Lehmann's bounds on two ¹Σg⁺ levels of Li₂⁴⁺ beside a charge −1 (line, R = 1.25 bohr)

Two electrons move in the continuum around fixed point charges: Li(1), X and Li(2) lie on a line in that order, with spacing R, where R = 1.25. In atomic units Ĥ = h₁ + h₂ + 1/r₁₂, with h = −∇²/2 − 3/r_Li(1) + 1/r_X − 3/r_Li(2). Energies omit the Coulomb energy among the centres, −2·3/1.25 + 9/2.5 = −1.2. The point group is D∞h, of whose rotations about the z axis only multiples of 45° are used to sort the states. In the sector ¹Σg⁺ (totally symmetric), the levels are E₀ ≤ E₁ ≤ …, with each multiplet counted once. Enclose the lowest few together.

Energy bounds are rounded outwards (lower ones and ρ down, upper ones up), and certified gaps are rounded up. The height above E₀ and its percentage come from the printed bounds.

The states of h below −0.74 are counted by the eigenvalues above 1 of its Birman–Schwinger kernel. Expanding that in 1950 Sturmians, with a bound on the rest, shows that eigenvalue number 24 is at most 0.96, so there are only 23: 5×σg + 4×σu + 3×πu + 2×πg + δg + δu. Gaussian orbitals |i⟩ approximate those, and 2×σu + πu + 2×σg + πg more allow for correlation. Bounds on their residuals prove h ≥ Σ eᵢ|i⟩⟨i| − 0.74(1 − P), where P projects on all 31. These are the main ones used below, with their radius about the centre of |charge|, their mean inverse distance from each kind of centre (which shows where they sit) and their e:

orbital | √⟨r²⟩ | ⟨1/r_Li(1)⟩ | ⟨1/r_X⟩ | e
1σg | 1.38 | 1.69 | 0.80 | −4.920
1σu | 1.39 | 1.71 | 0.78 | −4.888
2σg | 1.79 | 0.65 | 0.76 | −1.786
3σg | 2.7 | 0.53 | 0.51 | −1.544
2σu | 2.8 | 0.53 | 0.42 | −1.512
3σu | 2.9 | 0.46 | 0.44 | −0.949
4σg | 3.8 | 0.36 | 0.38 | −0.941

Without repulsion a configuration has its bare energy, the sum of its e. A state with an electron outside P is only known to lie above −4.920 − 0.74 = −5.660, a ceiling on every bound from these orbitals. Bazley's projection restores part of the repulsion: by Cauchy–Schwarz, 1/r₁₂ is at least the operator that is (Q r₁₂ Q)⁻¹ on a set Q of configurations and 0 elsewhere, so that replacement lowers every level.

Alone in Q, a configuration is lifted by 1/⟨r₁₂⟩, which is less than its true ⟨1/r₁₂⟩, while the others stay at their bare energies. The lowest few are:

sector | configuration | bare | ⟨r₁₂⟩ | bare + 1/⟨r₁₂⟩ | ⟨1/r₁₂⟩
¹Σg⁺ | (1σg)² | −4.920 − 4.920 = −9.840 | 1.663 | −9.24 | 1.13
¹Σg⁺ | (1σu)² | −4.888 − 4.888 = −9.776 | 1.670 | −9.18 | 1.14
¹Σg⁺ | 1σg 2σg | −4.920 − 1.786 = −6.706 | 2.093 | −6.23 | 0.637
¹Σg⁺ | 1σg 3σg | −4.920 − 1.544 = −6.464 | 2.717 | −6.10 | 0.539
¹Σg⁺ | 1σu 2σu | −4.888 − 1.512 = −6.400 | 2.851 | −6.05 | 0.516
¹Σg⁺ | 1σg 4σg | −4.920 − 0.941 = −5.861 | 3.805 | −5.60 | 0.345
¹Σg⁺ | 1σu 3σu | −4.888 − 0.949 = −5.837 | 2.954 | −5.50 | 0.462

That projection supplies a ρ ≤ Eₙ. Take the lowest n Ritz functions ψ of K correlated Gaussians, with upper bounds λ and residuals r = (Ĥ − λ)ψ. If their matrix of (Ĥ − x)(Ĥ − ρ) has k negative eigenvalues, then at least k levels lie between x and ρ, so Eₙ₋ₖ > x. That is Lehmann's bound. Even with half its kinetic energy, h is certified to stay above −11.5. So with T the electrons' kinetic energy and any s > 0, Ĥ + c ≥ (T + s)/2 for c = 23 + s/2. Dividing the product by Ĥ + c gives a weighted bound, in which (ρ + c)μ takes the place of ‖r‖² when x is near λ, for a certified μ ≥ 2⟨r|(T + s)⁻¹|r⟩. For comparison, "one by one" estimates the gap from applying that to single functions from the top down, each taking as its ρ the better of the result for the level above and Bazley's bound on it.

¹Σg⁺ has 7·8/2 (σg⊗σg) + 6·7/2 (σu⊗σu) + 4·5/2 (πu⊗πu) + 3·4/2 (πg⊗πg) + 1·2/2 (δg⊗δg) + 1·2/2 (δu⊗δu) = 67 configurations. With Q made from the lowest orbitals:

orbitals | size of Q | E₀ ≥ | E₁ ≥ | E₂ ≥
1 | 1 | −9.776 | −9.239 | −6.706
2 | 2 | −9.425 | −8.442 | −6.706
3 | 4 | −9.424 | −8.424 | −6.464
5 | 5 | −9.424 | −8.423 | −6.464
7 | 10 | −9.421 | −8.404 | −6.229
12 | 15 | −9.420 | −8.401 | −6.226
23 | 36 | −9.419 | −8.389 | −6.221
27 | 51 | −9.417 | −8.340 | −6.209
31 | 67 | −9.414 | −8.245 | −6.205

Take n = 2, ρ = −6.205, s = 5 and c = 25.5. In brackets is each Ritz value's gap to its weighted lower bound, with both rounded outwards:

K | λ₀ | λ₁ | seconds
8 | −9.394 (0.266) | −8.010 (1.528) | 0.1
16 | −9.4060 (0.0792) | −8.086 (0.176) | 0.3
32 | −9.4108 (0.0100) | −8.092 (0.022) | 0.7
64 | −9.41149 (0.00079) | −8.0935 (0.0019) | 2.5
128 | −9.411544 (0.000052) | −8.09364 (0.00017) | 11
256 | −9.411546 (0.000011) | −8.093653 (0.000035) | 36

At K = 256, the certified gaps compare with the estimates from the matrix's diagonal alone:

level | ‖r‖²/(ρ − λ) | unweighted gap | μ(ρ + c)/(ρ − λ) | weighted gap | one by one
E₀ | 0.394/3.206546 ≈ 0.12 | 0.13 | 1.73×10⁻⁶·19.295/3.206546 ≈ 1.0×10⁻⁵ | 0.000011 | 2.3×10⁻⁵
E₁ | 0.382/1.888653 ≈ 0.20 | 0.21 | 3.35×10⁻⁶·19.295/1.888653 ≈ 3.4×10⁻⁵ | 0.000035 | 3.4×10⁻⁵

level | leading configurations (uncertified) | best enclosure | height above E₀
E₀ | (1σg)² 52%, (1σu)² 47% | [−9.411557, −9.411546] | —
E₁ | (1σu)² 51%, (1σg)² 45% | [−8.093688, −8.093653] | [1.317858, 1.317904] (±0.0017%)